Blume–Capel model on the stretched triangular lattice, with J₁, J₂ and D

The infinite stretched triangular lattice consists of the integer points (x, y) with x + y even, with metric R² = x² + 5y². Each site has a spin S = 0 or ±1, and H = Σ J SᵢSⱼ + Σ D Sᵢ², counting each pair once, with couplings labelled by symmetry class.

class | R² | example | pairs per site
1 | 4 | (0,0) to (2,0) | 1
2 | 6 | (0,0) to (1,1) | 2

Bound the ground-state energy per site, E₀, for (J₁, J₂, D) = (3, 3, 1), (5, −5, 1) and (4, −1, 1).

With spatial averages Q = ⟨S²⟩ and C = ⟨SᵢSⱼ⟩, the energy per site is E = J₁C₁ + 2J₂C₂ + DQ. An inequality that holds in every state of a small cluster can be averaged over all the cluster's symmetry images. That makes it a linear constraint on these moments in any configuration, periodic or not. Below, a, b, c, … are the values on a cluster's sites, in order, and brackets give the classes of their pairs. Each step adds a constraint that the last optimum violates, and minimizes E again. The steps were picked from a wider search, with the final certificate known.

For (3, 3, 1), E = Q + 3C₁ + 6C₂. Term by term, E ≥ −9 at the moments (Q, C₁, C₂) = (0, −1, −1).
On the pair a (0,0), b (2,0) [in class 1], a² + b² + 2ab ≥ 0 in all 3² states, so L₁ = Q + C₁ ≥ 0. It was −1 at the last optimum; now linear programming gives E ≥ −8 at (1, −1, −1).
On the triangle a (0,0), b (2,0), c (1,1) [ab in class 1; ac, bc in 2], ab + ac + bc ≥ −1 in all 3³ states, so L₂ = 1 + C₁ + 2C₂ ≥ 0. It was −2; now E ≥ −3 at (0, 0, −1/2).
On the sites of L₂, a² + b² + 2c² + 2ab + 3ac + 3bc ≥ 0 in all 3³ states, so L₃ = 2Q + C₁ + 3C₂ ≥ 0. It was −3/2; now E ≥ −12/5 at (3/5, −3/5, −1/5).
On the sites of L₂, a² + b² + 2ab + ac + bc ≥ 0 in all 3³ states, so L₄ = Q + C₁ + C₂ ≥ 0. It was −1/5; now E ≥ −7/3 at (2/3, −1/3, −1/3).
The certificate is E + 7/3 = (7/3)L₂ + (1/3)L₃ + (1/3)L₄, in which no term is negative. From above, a search of periodic cells suggests S = −1 where x ≡ 0 mod 3; S = +1 for 1; otherwise S = 0 (3-site cell). Per cell SᵢSⱼ sums to −1 over 3 and −2 over 6 pairs, which matches the optimum, so E₀ = −7/3.
Relative to the ordering energy (a uniformly random configuration’s energy minus this one’s), 2/3 + 7/3 = 3, the gap went 222%, 189%, 22%, 2.2%, 0, and dropping one constraint reopens it to 39% (L₂), 22% (L₃) or 2.2% (L₄). For general couplings the multipliers are (J₁ + 2J₂ − 2D)/3 on L₂, (2J₂ + D − 2J₁)/3 on L₃ and (4J₁ − 4J₂ + D)/3 on L₄. Varying J₂ alone, the proof holds for 5/2 ≤ J₂ ≤ 13/4. Below 5/2 the structure is beaten by S = −1 where x − y ≡ 0 mod 4; otherwise S = +1 (2-site cell), with moments (1, −1, 0). Above 13/4 it is beaten by S = −1 where x ≡ 0 mod 2; otherwise S = +1 (2-site cell), with moments (1, 1, −1).

For (5, −5, 1), E = Q + 5C₁ − 10C₂. With L₁ to L₄, E ≥ −14 at (1, −1, 1).
On the sites of L₂, the integer N = a+b−2c has ⟨N⟩ = 0 and ⟨N²⟩ = 6Q + 2C₁ − 8C₂, so N(N−1) ≥ 0 gives L₅ = 3Q + C₁ − 4C₂ ≥ 0. It was −2; now E ≥ −9 at (1, −1, 1/2).
On the sites of L₂, ab − ac − bc ≥ −1 in all 3³ states, so L₆ = 1 + C₁ − 2C₂ ≥ 0. It was −1; now E ≥ −9/2 at (1/2, −1/2, 1/4).
On the sites of L₂, a² + b² + 2ab − ac − bc ≥ 0 in all 3³ states, so L₇ = Q + C₁ − C₂ ≥ 0. It was −1/4; now E ≥ −22/5 at (3/5, −1/5, 2/5).
On the sites of L₂, a² + b² + 2c² + 2ab − 3ac − 3bc ≥ 0 in all 3³ states, so L₈ = 2Q + C₁ − 3C₂ ≥ 0. It was −1/5; now E ≥ −13/3 at (2/3, −1/3, 1/3).
The certificate is E + 13/3 = (13/3)L₆ + (1/3)L₇ + (1/3)L₈. Take S = −1 where x ≡ 0, 1 mod 6; S = +1 for 3, 4; otherwise S = 0 (6-site cell). Per cell SᵢSⱼ sums to −2 over 6 and 4 over 12 pairs, which matches the optimum, so E₀ = −13/3.
Relative to the ordering energy, 2/3 + 13/3 = 5, the gap went 193%, 93%, 3.3%, 1.3%, 0, and dropping one constraint reopens it to 43% (L₆), 1.3% (L₇) or 1.3% (L₈). The simpler choice of S = −1 where x − y ≡ 0 mod 4; otherwise S = +1 (2-site cell) has moments (1, −1, 0), so the certificate's nonzero term is L₈ = 1, and it lies (1/3)·1 = 1/3 above the lower bound.

For (4, −1, 1), E = Q + 4C₁ − 2C₂. With L₁ to L₈, E ≥ −3 at (1, −1, 0).
The certificate is E + 3 = L₁ + L₆ + 2(1 + C₁). Take S = −1 where x − y ≡ 0 mod 4; otherwise S = +1 (2-site cell). Per cell SᵢSⱼ sums to −2 over 2 and 0 over 4 pairs, which matches the optimum, so E₀ = −3.
As C₂ = −(1/2)L₆ + (1/2)(1 + C₁), any configuration within ε of E₀ has −(1/2)ε ≤ C₂ ≤ (1/4)ε.

The searches whose results were kept took 0.04 s, with candidate clusters and inequalities already listed.